The best order of 6 unequal ions in a linear harmonic trap

6 classical particles move on the x axis: 4 of kind A (charge q = 3, trap energy 0.5x²), 1 of kind B (charge q = 4, trap energy 0.5x²) and 1 of kind C (charge q = 9, trap energy 0.5x²). A pair at distance r adds qq′/r. Find the order in the ground state, and enclose its energy E₀.

Bounds, including the cost of other orders, are rounded outwards (lower ones down, upper ones up), and the closest rival's energy down and its slack up. Percentages come from the printed bounds.

Clusters first. Write each trap energy as kx²/2. The k total 6, so Lagrange's identity bounds the trap energy below by Σ_pairs kk′r²/12, and each pair can be minimized alone.
pair | number | energy | best r | minimum
AA | 6 | (1/12)r² + 9/r | 3.78 | 3.5717
AB | 4 | (1/12)r² + 12/r | 4.16 | 4.3267
AC | 4 | (1/12)r² + 27/r | 5.451 | 7.4293
BC | 1 | (1/12)r² + 36/r | 6 | 9.0000
So E₀ ≥ 77.45. The sum of a triple's three such pair energies has the minimum (certified as below) AAA 11.955 (×4), AAB 13.470 (×6), AAC 19.687 (×6), BAC 21.903 (×4). Each pair lies in 4 triples, and dividing the total by 4 gives E₀ ≥ 83.59. The 15 clusters of 4, divided by 6, give 88.11. The 6 clusters of 5, divided by 4, give 91.68.

In a fixed order each pair energy is convex in x′ − x, so it lies above its tangent at trial positions, a constant force qq′/r². The particles then decouple. With G the net force on one from the others, minimizing kx²/2 − Gx gives E ≥ E_trial − Σ (kx − G)²/(2k) for that whole order. Take BAAAAC at −4.7, −2.6, −1, 0.6, 2.2, 5.4. For each later particle, a row gives the distance, the pair energy and the force on that particle.
B₁ | 2.1, 5.714, 2.721 | 3.7, 3.243, 0.877 | 5.3, 2.264, 0.427 | 6.9, 1.739, 0.252 | 10.1, 3.564, 0.353
A₂ | 1.6, 5.625, 3.516 | 3.2, 2.813, 0.879 | 4.8, 1.875, 0.391 | 8, 3.375, 0.422
A₃ | 1.6, 5.625, 3.516 | 3.2, 2.813, 0.879 | 6.4, 4.219, 0.659
A₄ | 1.6, 5.625, 3.516 | 4.8, 5.625, 1.172
A₅ | 3.2, 8.438, 2.637
particle | G | kx | slack
B₁ | −4.63 | −4.7 | 0.0025
A₂ | −2.487 | −2.6 | 0.0064
A₃ | −0.661 | −1 | 0.057
A₄ | 0.134 | 0.6 | 0.11
A₅ | 2.401 | 2.2 | 0.020
C₆ | 5.243 | 5.4 | 0.012
The rows' pair energies sum to 16.524 + 13.688 + 12.657 + 11.25 + 8.438, and the trap adds 32.105. The minimum for BAAAAC is therefore in [94.45, 94.67].

trial for BAAAAC | lower | upper | gap/E₀
equal spacing 2 from −5, matched to the equilibrium | 60 | 99 | 41%
equilibrium rounded to 0.1 | 94.45 | 94.67 | 0.23%
equilibrium rounded to 0.01 | 94.6402 | 94.6416 | 0.0015%
equilibrium rounded to 0.001 | 94.641426 | 94.641446 | 2.1×10⁻⁵%
Measured from the final upper bound, the cluster bounds leave 18%, 12%, 6.9% and 3.1%.

The closest rival, ABAAAC, taken at −4.6, −2.7, −0.9, 0.6, 2.2, 5.4, has the unbalanced forces −0.179, 0.17, −0.356, 0.147, 0.31, −0.092, so it can't go below its energy less its slack, 96.385 − 0.157 = 96.228. Certifying all 15 orders (up to reflection) at their equilibria, in interval arithmetic, took 0.03 s.
rank | order | spacings | E, at least
1 | BAAAAC | 2.10, 1.60, 1.54, 1.63, 3.15 | 94.641443
2 | ABAAAC | 1.94, 1.78, 1.54, 1.63, 3.15 | 96.36
3 | AAAABC | 1.80, 1.58, 1.53, 1.81, 3.32 | 96.83
4 | AABAAC | 1.79, 1.72, 1.70, 1.63, 3.15 | 97.17
5 | AAABAC | 1.80, 1.58, 1.69, 1.79, 3.15 | 97.31
6 | ACAAAB | 2.44, 2.50, 1.55, 1.59, 2.09 | 103.73
7 | AAAACB | 1.79, 1.57, 1.54, 2.49, 2.80 | 104.37
8 | ABAACA | 1.92, 1.77, 1.55, 2.50, 2.44 | 105.53
9 | AABACA | 1.78, 1.71, 1.72, 2.50, 2.43 | 106.42
10 | AAABCA | 1.78, 1.56, 1.69, 2.68, 2.42 | 106.72
11 | AACAAB | 1.77, 2.26, 2.30, 1.59, 2.07 | 107.62
12 | AAACAB | 1.77, 1.57, 2.28, 2.30, 2.08 | 107.82
13 | AACABA | 1.77, 2.26, 2.31, 1.78, 1.90 | 109.52
14 | AAACBA | 1.77, 1.57, 2.28, 2.51, 1.88 | 109.88
15 | AABCAA | 1.76, 1.70, 2.50, 2.25, 1.76 | 110.57
The first equilibrium's energy is at most 94.641444. So 94.641443 ≤ E₀ ≤ 94.641444, and the ground state is BAAAAC. Any inequivalent order costs at least 1.7 more, about 1.8% of E₀.